Ground state of 21 particles with the logarithmic repulsion −ln r on a ring torus

21 identical classical particles lie on the torus (ρ − 1.5)² + z² = 1 (ρ is the distance from the z axis). Each of the 210 pairs adds v = −ln r, with r the straight-line distance. Enclose the lowest energy E₀ over all configurations.

Bounds are rounded outwards (lower ones down, upper ones up). Gaps come from the printed bounds, and shares of the gap are rounded so that they add up.

The tangent in r² at r = 3.62 gives v ≥ −0.78648 − 0.038156r² (rounded outwards). All points lie in a ball of squared radius 6.25, so Σ_pairs r² ≤ 2756.25, and E₀ ≥ −270.4. A regular 21-gon at ρ = 2.5 has the distances 0.745, 1.474, 2.169, 2.817, 3.401, 3.909, 4.33, 4.654, 4.875, 4.986. Unrounded, they give v = 0.29409, −0.38783, −0.77446, −1.0355, −1.2240, −1.3633, −1.4656, −1.5378, −1.5840, −1.6066, so E₀ ≤ −224.38.

The best of 600 numerical descents (point group Cs), with its particles grouped by place on the meridian, and with distances and energies from the unrounded positions:
particles | ρ | z | azimuths φ (°) | nearest r | Σv within
10 | 2.31 to 2.38 | 0.48 to 0.59 | 13 49 83 117 152 186 220 255 290 332 | 1.07 to 1.2 | −50.042
11 | 2.37 to 2.43 | −0.49 to −0.37 | 0 32 66 100 135 169 203 237 272 303 332 | 1.07 to 1.2 | −60.899
Pairs between rows add −117.798. The total, verified and rounded up, gives E₀ ≤ −228.739.

Let K(x, x′) = Σ_m K_m(s, s′) cos m(φ − φ′), s being the place on the meridian. If each K_m is a positive semidefinite form in a few functions of s, then Σ_ij K, with i = j included, is a sum of squares. Subtracting it and sharing the one-body terms among the pairs gives E₀ ≥ 210 min [v − 2K(x, x′) + W(x) + W(x′)] with W = −K(x, x)/20. With functions adapted to the trial configuration above, a semidefinite program picks K at sampled positions, and the minimum is then bounded rigorously on small cells that cover all positions. Its dual, the relaxed optimum, is a pair distribution that no configuration need have. The table gives its (uncertified) particle count and mean z in zones cut midway between the rows above, omitting zones with under 0.01 and merging neighbours whose means nearly coincide. Gaps are relative to 21a|v′(a)| = 21.0, with a = 1.20 the median nearest distance.
functions for m = 0, 1, … | relaxed optimum | lower bound | gap | seconds
4 2 1 1 | 21 at ≈0 | −239.7 | 52% | 5.3
6 3 2 2 1 1 | 8.63 at 0.34, 12.37 at −0.23 | −231.75 | 14% | 6.2
8 5 5 3 3 2 2 1 | 10.56 at 0.45, 10.44 at −0.45 | −229.330 | 2.8% | 8.1
10 9 7 6 5 4 4 3 2 2 1 1 | 10.54 at 0.48, 10.46 at −0.49 | −228.832 | 0.44% | 16
13 12 11 10 9 7 6 6 5 4 4 3 2 2 1 | 10.51 at 0.49, 10.49 at −0.49 | −228.830 | 0.43% | 27

A harmonic costs nothing on a thin ring where its own sum vanishes. On the trial's largest row, the unrounded angles give Σ_ij cos m(φ − φ′) = 0.2, 0.1, 0.03, 0.005, 0.0005, 0.0009, 0.005, 0.0003, 0.28, 22.44, 74.45, 14.96, 6.16, 2.4 for m = 1 to 14. Of the best kernel's gap of 0.091 (with shares from unrounded values), 28% is the trial's Σ_ij K, led by m = 10 (5%), m = 9 (5%) and m = 1 (4%). Passing from sampled positions to whole cells loses 26%, and the rest is pairs above the minimum.

In all, −228.830 ≤ E₀ ≤ −228.739, a gap of 0.43% against the tangent's 198%.